Three lower bounds compared for a quadratic-plus-sextic potential on the line

(a) A particle on the line has H = −d²/dx² + V with V = x⁶/20 + x²/4 (ħ²/2m = 1). E₀ is its lowest energy. Bound E₀ by a solvable potential, by a factorization and by Temple's inequality.
(b) As in (a), with V = x⁶ + x²/4.

Bounds are rounded outwards (lower ones down, upper ones up), and energy variances are rounded up. Gaps, percentages and ratios of misses come from the rounded numbers as printed.

(a) The ground state has no node, so work among even states. By symmetry all formulas are written for x > 0.

The harmonic potential V₀ = 4x²/9 has levels eₙ = (2/3)(4n + 1). Since
  V − V₀ + 3/20 = x⁶/20 − 7x²/36 + 3/20 = (x² − 1)²(x²/20 + 1/90) + (4/45)(x² − 5/4)² ≥ 0
min–max gives E₀ ≥ 2/3 − 3/20 = 31/60.

For real W(x), integrating ‖ψ′ + Wψ‖² by parts gives H = A†A + U, with A = d/dx + W and U = V + W′ − W² (W(0) = 0 leaves no boundary term). As A†A ≥ 0, E₀ ≥ inf U, and a number lies under U if the difference can be written with no negative term. With W = bx³ + ax, U = (1/20 − b²)x⁶ − 2abx⁴ + (−a² + 3b + 1/4)x² + a, and inf U is largest near a = 0.664 and b = 0.104. For W = 11x³/100 + 33x/50,
  W′ = 33x²/100 + 33/50 and W² = 121x⁶/10000 + 363x⁴/2500 + 1089x²/2500
  U = 379x⁶/10000 − 363x⁴/2500 + 361x²/2500 + 33/50
  U − 33/50 = 379x⁶/10000 − 363x⁴/2500 + 361x²/2500 = (379/10000)x²(x² − 726/379)² + 101x²/18950 ≥ 0
so E₀ ≥ 33/50 = 0.66.

Let E₁ be the next level in this sector. The harmonic potential V₀ = x² has levels eₙ = 4n + 1. Since
  V − V₀ + 9/8 = x⁶/20 − 3x²/4 + 9/8 = (x² − 9/4)²(x²/20 + 71/320) + (1/320)(x² − 3/4)² ≥ 0
min–max gives E₁ ≥ 5 − 9/8 = 31/8. If E₁ ≥ ρ, then (H − E₀)(H − ρ) ≥ 0, so a state of mean energy η < ρ and variance σ² gives Temple's bounds η − σ²/(ρ − η) ≤ E₀ ≤ η.

For ψ = (1 + x²/2)φ with φ = e^(−3x²/4), (H − 1)ψ = (x⁸/40 + x⁶/20 − x⁴ + 5x²/4 − 1/2)φ. Averaging over the normalized φ², ⟨xⁿ⁺²⟩/⟨xⁿ⟩ = (n + 1)/3, so ⟨x²⟩ = 1/3, ⟨x⁴⟩ = 1/3, ⟨x⁶⟩ = 5/9, ⟨x⁸⟩ = 35/27, ⟨x¹⁰⟩ = 35/9, ⟨x¹²⟩ = 385/27, ⟨x¹⁴⟩ = 5005/81 and ⟨x¹⁶⟩ = 25025/81. Then
  ‖ψ‖² = ⟨x⁴/4 + x² + 1⟩ = 1/12 + 1/3 + 1 = 17/12
  (ψ, (H − 1)ψ) = ⟨x¹⁰/80 + x⁸/20 − 9x⁶/20 − 3x⁴/8 + x² − 1/2⟩ = 7/144 + 7/108 − 1/4 − 1/8 + 1/3 − 1/2 = −185/432
  ‖(H − 1)ψ‖² = ⟨x¹⁶/1600 + x¹⁴/400 − 19x¹²/400 − 3x¹⁰/80 + 11x⁸/10 − 51x⁶/20 + 41x⁴/16 − 5x²/4 + 1/4⟩ = 1001/5184 + 1001/6480 − 1463/2160 − 7/48 + 77/54 − 17/12 + 41/48 − 5/12 + 1/4 = 637/2880
so η = 1 + (−185/432)/(17/12) = 427/612 and σ² = (637/2880)/(17/12) − (185/612)² < 0.0648. Thus E₀ ≥ 427/612 − 0.0648/(31/8 − 427/612) > 0.6773.

So 0.6773 ≤ E₀ ≤ 0.6978, a gap of 3.0% of the zero-point energy. Numerically (uncertified) E₀ ≈ 0.69412. On the same scale the lower bounds 0.5166, 0.6600 and 0.6773 miss it by 26%, 4.9% and 2.4%, and the upper by 0.53%. Here Temple's inequality comes 0.03412/0.01682 ≈ 2.0 times closer than the factorization.

(b) The harmonic potential V₀ = x² has levels eₙ = 4n + 1. Since
  V − V₀ + 1/4 = x⁶ − 3x²/4 + 1/4 = (x² − 1/2)²(x² + 1) ≥ 0
min–max gives E₀ ≥ 1 − 1/4 = 3/4.

With W = kx³ + bx² + ax, U = (1 − k²)x⁶ − 2bkx⁵ − (2ak + b²)x⁴ − 2abx³ + (−a² + 3k + 1/4)x² + 2bx + a, and inf U is largest near a = 1.27, b = −0.292 and k = 0.784. For W = 23x³/30 − 17x²/60 + 19x/15,
  W′ = 23x²/10 − 17x/30 + 19/15 and W² = 529x⁶/900 − 391x⁵/900 + 809x⁴/400 − 323x³/450 + 361x²/225
  U = 371x⁶/900 + 391x⁵/900 − 809x⁴/400 + 323x³/450 + 851x²/900 − 17x/30 + 19/15
  U − 59/50 = (x − 1)²[(x − 1/3)²(371x²/900 + 57x/50 + 39/50) + 527x³/1350 + 13x²/2025] + x⁵/300 + x⁴/240 ≥ 0
so E₀ ≥ 59/50 = 1.18.

The harmonic potential V₀ = 4x² has levels eₙ = 2(4n + 1). Since
  V − V₀ + 17/6 = x⁶ − 15x²/4 + 17/6 = x²(x² − 1)² + 2(x² − 19/16)² + 5/384 ≥ 0
min–max gives E₁ ≥ 10 − 17/6 = 43/6.

For ψ = (1 + x²)φ with φ = e^(−3x²/2), (H − 1)ψ = (x⁸ + x⁶ − 35x⁴/4 + 21x²/4)φ. Averaging over the normalized φ², ⟨xⁿ⁺²⟩/⟨xⁿ⟩ = (n + 1)/6, so ⟨x²⟩ = 1/6, ⟨x⁴⟩ = 1/12, ⟨x⁶⟩ = 5/72, ⟨x⁸⟩ = 35/432, ⟨x¹⁰⟩ = 35/288, ⟨x¹²⟩ = 385/1728, ⟨x¹⁴⟩ = 5005/10368 and ⟨x¹⁶⟩ = 25025/20736. Then
  ‖ψ‖² = ⟨x⁴ + 2x² + 1⟩ = 1/12 + 1/3 + 1 = 17/12
  (ψ, (H − 1)ψ) = ⟨x¹⁰ + 2x⁸ − 31x⁶/4 − 7x⁴/2 + 21x²/4⟩ = 35/288 + 35/216 − 155/288 − 7/24 + 7/8 = 71/216
  ‖(H − 1)ψ‖² = ⟨x¹⁶ + 2x¹⁴ − 33x¹²/2 − 7x¹⁰ + 1393x⁸/16 − 735x⁶/8 + 441x⁴/16⟩ = 25025/20736 + 5005/5184 − 4235/1152 − 245/288 + 48755/6912 − 1225/192 + 147/64 = 133/216
so η = 1 + (71/216)/(17/12) = 377/306 and σ² = (133/216)/(17/12) − (71/306)² < 0.381. Thus E₀ ≥ 377/306 − 0.381/(43/6 − 377/306) > 1.167.

So 1.180 ≤ E₀ ≤ 1.233, a gap of 4.3% of the zero-point energy. Numerically (uncertified) E₀ ≈ 1.2206. On the same scale the lower bounds 0.750, 1.180 and 1.167 miss it by 39%, 3.3% and 4.4%, and the upper by 1.0%. Here the factorization comes 0.0536/0.0406 ≈ 1.3 times closer than Temple's inequality.